The valence s population of Ge in germylene from density matrices under an energy cap

Germylene, GeH₂, lies in the yz plane, with z pointing from Ge along the bisector of its two equal bonds. It has Ge–H = 1.60 Å and ∠HGeH = 91°. Ĥ is the Coulomb Hamiltonian of 6 electrons (28 more are frozen) in 6 orbitals: 8a₁² 4b₂² 9a₁² of Hartree–Fock (RHF) in cc-pVDZ, and the 3 virtual combinations closest to the STO-3G space. Its rounded integrals define a finite-basis problem, not the continuum one. Energies are in mEh, with totals counted from E(RHF) = −2076.444 Eh. The Fock levels are 8a₁ −673 (67% on Ge), 4b₂ −435 (62% on H), 9a₁ −337 (79% on Ge), 4b₁ 94 (100% on Ge), 5b₂ 347 (62% on Ge) and 10a₁ 446 (54% on Ge). Percentages are uncertified weights of orbitals on sets of like atoms and, below, of vectors in excitations i → a of the RHF determinant (only the largest are listed).

ψ is the lowest of 56 ¹A₁ states (in C₂v), and A is the valence s population of Ge, the number of electrons in that atomic orbital. Operators are projected on these states. Atomic orbitals are the valence STO-3G functions, projected on the active orbitals and Löwdin-orthogonalized. Enclose ⟨A⟩ in ψ by semidefinite programs over the 135 elements of the one- and two-electron density matrices, given the electron number N, the spin S and an upper bound U on the energy. Bounds are rounded outwards. Widths are taken from the printed bounds; other table entries, intermediate steps and diagnostics use unrounded values.

The one-electron matrix of A has the rounded eigenvalues 0 (×5), 1. Filling the unrounded ones from either end with 3 pairs gives A₋ = 0 ≤ A ≤ A₊ = 2. Shell by shell, RHF gives 2×0.6369 (8a₁) + 2×0.2461 (9a₁) ≈ 1.766. Every state has ⟨O†O⟩ ≥ 0 for O ~ aa (D), a†a† (Q) and a†a (G), and ⟨O†O + OO†⟩ ≥ 0 for aaa (T1) and a†aa (T2). For O ~ a†a that keep its spin and spatial symmetry, the eigenstate ψ also obeys 4 Brillouin equations ⟨[Ĥ, O]⟩ = 0 (B) and, being the lowest, stability, ⟨[O†, [Ĥ, O]]⟩ ≥ 0 (St). So ⟨A⟩ lies between the extremes of A over all density matrices that pass these tests and have ⟨Ĥ⟩ ≤ U; no gap is needed. With U = −40.51, from full CI, verified dual solutions give these intervals, whose widths are in units of 0.0114, the distance from RHF's 1.7659 to the uncertified true 1.7545:
conditions | largest block | seconds | energy ≥ | ⟨A⟩ | width
D and occupations ≤ 2 | 10 | 0.25 | −1029 | [0.02, A₊] | 170
DQ | 10 | 0.30 | −79 | [1.51, 1.91] | 35
DQG | 14 | 0.52 | −45.8 | [1.65, 1.83] | 16
DQG + B | 14 | 0.50 | −45.8 | [1.693, 1.778] | 7.5
DQG + T1 + T2 | 72 | 4.2 | −40.541 | [1.748, 1.761] | 1.1
DQG + T1 + T2 + B | 72 | 4.2 | −40.541 | [1.7514, 1.7574] | 0.53

B removes 53% of the DQG width. It cannot raise the energy bound, since the relaxed set is closed under orbital rotations. T1 and T2 take the distance from that bound to U from 5.29 to 0.031, for which a square-root law predicts a width of 0.18×√(0.031/5.29) ≈ 0.014; it is 0.013. Keeping occupations between 0 and 2, DQG + B gives [1.66, 1.79] without D, [1.66, 1.80] without Q and [1.56, 1.82] without G.

On states of this N and S, with the squares O†O sorted by O's spin, the DQG certificates read, with rounded multipliers, A − 1.65 ⪰ 0.00911(U − Ĥ) + squares, whose mean in ψ includes 32% from singlet G, 28% from triplet G and 18% from singlet D; and 1.83 − A ⪰ 0.00670(U − Ĥ) + squares, whose mean in ψ includes 44% from triplet G, 33% from singlet G and 11% from singlet D. DQG's extreme one-electron density matrices (uncertified) differ most in:
element | of A | at the minimum | in ψ | at the maximum
8a₁–10a₁ | 0.273 | −0.054 | 0.018 | 0.094
9a₁–10a₁ | 0.17 | −0.057 | 0.020 | 0.085
4b₁ | 0 | 0.081 | 0.035 | 0.028
9a₁ | 0.246 | 1.926 | 1.960 | 1.959
The minimum has |⟨[Ĥ, O]⟩| = 130 for the rotation of 8a₁ into 10a₁, and a violated doublet T2 condition, led by a†(5b₂) a(5b₂) a(9a₁). The maximum has |⟨[Ĥ, O]⟩| = 130 for the rotation of 8a₁ into 10a₁, and a violated doublet T2 condition, led by a†(10a₁) a(5b₂) a(9a₁).

Looser caps give these intervals, beside the extremes over genuine states under the same cap:
cap U | all ¹A₁ states (uncertified) | DQG | DQG + B | DQG + B + St
none | – | [A₋, A₊] | [A₋, A₊] | [A₋, A₊]
0 (RHF) | [1.48, 1.93] | [1.44, 1.94] | [1.54, 1.82] | [1.54, 1.82]
−39.3 (CISD) | [1.714, 1.792] | [1.64, 1.83] | [1.686, 1.781] | [1.686, 1.781]
−40.51 (full CI) | [1.7522, 1.7568] | [1.65, 1.83] | [1.693, 1.778] | [1.693, 1.778]

Under the RHF cap, DQG + B gives a narrower interval than perfect knowledge of which density matrices belong to states would. The RHF value, 1.76595, is first excluded by DQG + T1 + T2, and DQG + T1 + T2 + B proves that correlation in this space lowers ⟨A⟩ by 0.0085 to 0.0146.